Does a stack of six dielectric layers reflect at every angle up to 60°?

An infinite stack of period 1 has thicknesses d = 0.2, 0.05, 0.1, 0.35, 0.15 and 0.15 and permittivities ε = 10, 20, 5, 12.5, 10 and 8. Let ν be the period over the vacuum wavelength, and λ = (2πν)². Light that has angle θ in vacuum obeys −(p u′)′ = λ w u, with p = 1 and w = ε − sin²θ for TE waves, or p = 1/ε and w = 1 − sin²θ/ε for TM waves. The first gap runs from ν₁ to ν₂. Is any frequency in it for both polarizations and all θ ≤ 60°?

Bounds are rounded outwards (lower ones down, upper ones up). Percentages come from the printed numbers.

As θ grows w falls, so by min–max every edge rises, and only ν₂ at 0° and ν₁ at 60° matter. At 0° the two polarizations have the same bands, so start there with TE. The edges are the two lowest antiperiodic eigenvalues λⱼ = 1/xⱼ, and by Hadamard's theorem the period's transfer matrix has (2 + tr T)/4 = Π(1 − λxⱼ). A layer with r = d/p, m = wd and φ² = λrm multiplies (u, pu′) by [[cos φ, r sin φ/φ], [−λm sin φ/φ, cos φ]]. The running product T is a power series with exact rational coefficients, shown here cut short and rounded:

through layer | r | m | T₁₁ | T₁₂ | T₂₁ | T₂₂
1 | 0.2 | 2 | 1 − 0.2λ + 0.0066667λ² | 0.2 − 0.013333λ | −2λ + 0.13333λ² | 1 − 0.2λ + 0.0066667λ²
2 | 0.05 | 1 | 1 − 0.325λ + 0.019271λ² | 0.25 − 0.02875λ | −3λ + 0.39167λ² | 1 − 0.425λ + 0.026771λ²
3 | 0.1 | 0.5 | 1 − 0.65λ + 0.069167λ² | 0.35 − 0.078333λ | −3.5λ + 0.63333λ² | 1 − 0.575λ + 0.052917λ²
4 | 0.35 | 4.375 | 1 − 2.6406λ + 1.1988λ² | 0.7 − 0.636875λ | −7.875λ + 7.2733λ² | 1 − 2.8719λ + 1.3243λ²
5 | 0.15 | 1.5 | 1 − 3.9344λ + 2.6333λ² | 0.85 − 1.1520λ | −9.375λ + 12.176λ² | 1 − 4.0344λ + 2.6442λ²
6 | 0.15 | 1.2 | 1 − 5.4306λ + 4.8574λ² | 1 − 1.8382λ | −10.575λ + 17.777λ² | 1 − 5.1444λ + 4.4217λ²

The full, unrounded product has
(2 + tr T)/4 ≈ 1 − 2.64375 λ + 2.319773 λ² − 0.8113636 λ³ + 0.1515911 λ⁴ − 0.01757880 λ⁵ + …

The xⱼ are the Green's operator's eigenvalues, all positive, and Newton's identities give its traces sₙ = Σ xⱼⁿ:
s₁ = Σr Σm/4 = 1×10.575/4 = 2.64375
s₂ ≈ 2.64375 s₁ − 2.319773 × 2 ≈ 2.349868
s₃ ≈ 2.64375 s₂ − 2.319773 s₁ + 0.8113636 × 3 ≈ 2.513654
s₄ ≈ 2.64375 s₃ − 2.319773 s₂ + 0.8113636 s₁ − 0.1515911 × 4 ≈ 2.732991
s₅ ≈ 2.64375 s₄ − 2.319773 s₃ + 0.8113636 s₂ − 0.1515911 s₁ + 0.01757880 × 5 ≈ 2.987961

Since x₁ ≤ s₁, ν₁ ≥ 0.0978 (Lyapunov, Krein). The ratio sₙ/sₙ₋₁ bounds x₁ from below, being a weighted mean of the xⱼ. Likewise the roots of (s₃ − xs₂)(s₅ − xs₄) = (s₄ − xs₃)² are Ritz values, and bound x₁ and x₂ from below. From these s₂ to s₅, x² − 1.46098x + 0.399765 ≈ 0, so x₁ ≥ 1.0963 and x₂ ≥ 0.364. Each leaves less of s₅ for the other: x₁⁵ + x₂⁵ ≤ s₅, with x₂ ≤ x₁, gives x₁ ≤ 1.2442 and x₂ ≤ 1.08. The exact traces confirm all four. Without rounding, in terms of ν = 1/(2π√x), and ending at other traces, against a true gap of about 0.01059 (uncertified, from the roots of 2 + tr T):

last trace | ν₁ | ν₂ | share of the gap proved
1 | ≥ 0.0978 | ≥ 0.138 | none
2 | [0.128, 0.169] | ≥ 0.152 | none
3 | [0.136, 0.154] | ≥ 0.153 | none
4 | [0.140, 0.153] | [0.153, 0.547] | none
5 | [0.1426, 0.1521] | [0.153, 0.264] | 8.50%
6 | [0.1455, 0.1509] | [0.155, 0.174] | 38.7%
7 | [0.14810, 0.14908] | [0.1578, 0.1607] | 82.3%
8 | [0.14852, 0.14864] | [0.15898, 0.15934] | 97.6%
9 | [0.148574, 0.148586] | [0.159147, 0.159191] | 99.7%

For TM at 60°:

through layer | r | m | T₁₁ | T₁₂ | T₂₁ | T₂₂
1 | 2 | 0.185 | 1 − 0.185λ + 0.0057042λ² | 2 − 0.12333λ | −0.185λ + 0.011408λ² | 1 − 0.185λ + 0.0057042λ²
2 | 1 | 0.048125 | 1 − 0.39406λ + 0.023144λ² | 3 − 0.36448λ | −0.233125λ + 0.025149λ² | 1 − 0.30531λ + 0.016960λ²
3 | 0.5 | 0.085 | 1 − 0.531875λ + 0.044994λ² | 3.5 − 0.58443λ | −0.318125λ + 0.064200λ² | 1 − 0.58156λ + 0.056310λ²
4 | 4.375 | 0.329 | 1 − 2.6434λ + 1.1289λ² | 7.875 − 6.6972λ | −0.647125λ + 0.54706λ² | 1 − 2.4528λ + 1.0297λ²
5 | 1.5 | 0.13875 | 1 − 3.7181λ + 2.2600λ² | 9.375 − 11.248λ | −0.785875λ + 0.98598λ² | 1 − 3.6495λ + 2.2539λ²
6 | 1.2 | 0.1359375 | 1 − 4.7427λ + 3.7732λ² | 10.575 − 16.424λ | −0.92181λ + 1.5592λ² | 1 − 5.0054λ + 4.1163λ²

The full, unrounded product has
(2 + tr T)/4 ≈ 1 − 2.437042 λ + 1.972375 λ² − 0.6367965 λ³ + 0.1098922 λ⁴ − 0.01177622 λ⁵ + …

s₁ = Σr Σm/4 = 10.575×0.9218125/4 = 2.437041796875
s₂ ≈ 2.437042 s₁ − 1.972375 × 2 ≈ 1.994423
s₃ ≈ 2.437042 s₂ − 1.972375 s₁ + 0.6367965 × 3 ≈ 1.964122
s₄ ≈ 2.437042 s₃ − 1.972375 s₂ + 0.6367965 s₁ − 0.1098922 × 4 ≈ 1.965229
s₅ ≈ 2.437042 s₄ − 1.972375 s₃ + 0.6367965 s₂ − 0.1098922 s₁ + 0.01177622 × 5 ≈ 1.976471

From these s₂ to s₅, x² − 1.32803x + 0.322493 ≈ 0, so x₁ ≥ 1.0081 and x₂ ≥ 0.319. Then x₁ ≤ 1.1456 and x₂ ≤ 0.987. The exact traces confirm all four. Without rounding, in terms of ν = 1/(2π√x), and ending at other traces, against a true gap of about 0.0104866:

last trace | ν₁ | ν₂ | share of the gap proved
1 | ≥ 0.101 | ≥ 0.144 | none
2 | [0.133, 0.176] | ≥ 0.159 | none
3 | [0.142, 0.161] | ≥ 0.159 | none
4 | [0.146, 0.160] | [0.160, 0.577] | none
5 | [0.1486, 0.1586] | [0.160, 0.282] | 13.4%
6 | [0.1515, 0.1575] | [0.161, 0.183] | 33.4%
7 | [0.1544, 0.1556] | [0.1641, 0.1672] | 81.1%
8 | [0.15496, 0.15510] | [0.16531, 0.16571] | 97.4%
9 | [0.155020, 0.155035] | [0.165488, 0.165536] | 99.7%

So ν₁ at 60° lies in [0.155020, 0.155035] for TM, and nine traces likewise put it in [0.15374, 0.15376] for TE, against [0.159147, 0.159191] for ν₂ at 0°. Hence 0.155035 < ν < 0.159147 is in the gap throughout, which is 39% of the gap proved at 0°.